A one-dimensional complex A₂B with contact forces

The real line holds two bosons A of mass 4 and charge −1 and one particle B of mass 5 and charge 6. H = Σpᵢ²/2mᵢ + Σgᵢⱼδ(xᵢ − xⱼ) over three pairs (ħ = 1), with the charges' products g(AA) = 1 and g(AB) = −6. Is A₂B stable, and where is the bottom E of its spectrum?

Decimal bounds, including those on the margin of stability, are rounded outwards (lower ones down, upper ones up). Percentages come from the printed bounds.

A pair of reduced mass μ has the cusp exp(−κ|x|), with κ = −μg: κ(AA) = −1 × 2 = −2 and κ(AB) = 6 × 20/9 = 40/3. So AB is bound at −½ × 40/3 × 6 = −40.

Hall–Post: the internal kinetic energy is the sum of the pairs' relative ones with weights (mᵢ + mⱼ)/13, and each weight divides that pair's energy. Dropping the AA repulsion leaves E ≥ −2 × 40/(9/13) = −1040/9 ≥ −115.5556.

Barta: E is at least the least Hψ/ψ of any positive ψ. The product ψ of the three cusps cancels every δ, and decays in each gap at the rate a = Σκ of the pairs spanning it. With vᵢ = −∂ᵢ ln ψ/mᵢ, the two orderings up to reflection have
ordering | a | v | Hψ/ψ = −Σ½mv² | probability
AAB | 34/3, 80/3 | −17/6, −23/6, 16/3 | −289/18 − 529/18 − 640/9 = −1049/9 | 17/37
ABA | 34/3, 34/3 | −17/6, 0, 17/6 | −289/18 − 289/18 = −289/9 | 20/37
The least value, in AAB, proves E ≥ −1049/9 ≥ −116.5556. The probabilities go as 1/Πa, halved for ABA with no separate mirror image, and averaging gives E ≤ −7871/111 ≤ −70.9099.

The v need not be a gradient. Squaring ∂ᵢ + mᵢvᵢ proves E ≥ −max Σ½mv² whenever the separation speeds of two neighbours, before and after their exchange, add up to at least −2g: −2 for AA and 12 for AB. The optimum rounds to this, with v reversed and negated in mirror images.
ordering | v | Σ½mv²
AAB | −2.22, −3.22, 4.36 | 78.1176
ABA | −4.42, 0, 4.42 | 78.1456
In AAB, for instance, AA has 2 × (−1) = −2 and AB has 7.58 + 4.42 = 12 with ABA. Hence E ≥ −78.1456.

For an upper bound, let the rate in a gap depend freely on the two groups that it separates: a = 13.7 for A–AB and 24.5 for B–A₂.
ordering | probability | v | Σ½mv² | contacts Σga
AAB | 0.5279 | −3.425, −2.7, 4.9 | 98.07 | 13.7 − 147 = −133.3
ABA | 0.4721 | −3.425, 0, 3.425 | 46.92 | −82.2 − 82.2 = −164.4
The unrounded entries give E ≤ −74.0578, and sums of 3, 8 and 24 such functions, with identical particles told apart and then symmetrized, give −75.0626, −75.3108 and −75.3469 (0.67 s).

Against E ≤ −75.3469, relative gaps are 53% for Hall–Post, 55% for Barta and 3.7% for the unrounded v, whose bound is −78.1283 (6 ms). Dropping the AA repulsion lowers that to −84.397. Uncertified, the optimum's multipliers (and the trial state) give probability 0.619 (0.558) to AAB and 0.381 (0.442) to ABA, while ⟨δ⟩ is 5.50 (6.77) for AA and 13.48 (13.12) for AB.

Thresholds are −40 for A + AB and 0 for B + A₂. So A₂B is stable, by at least 35.3469 and at most 38.1283, against A + AB.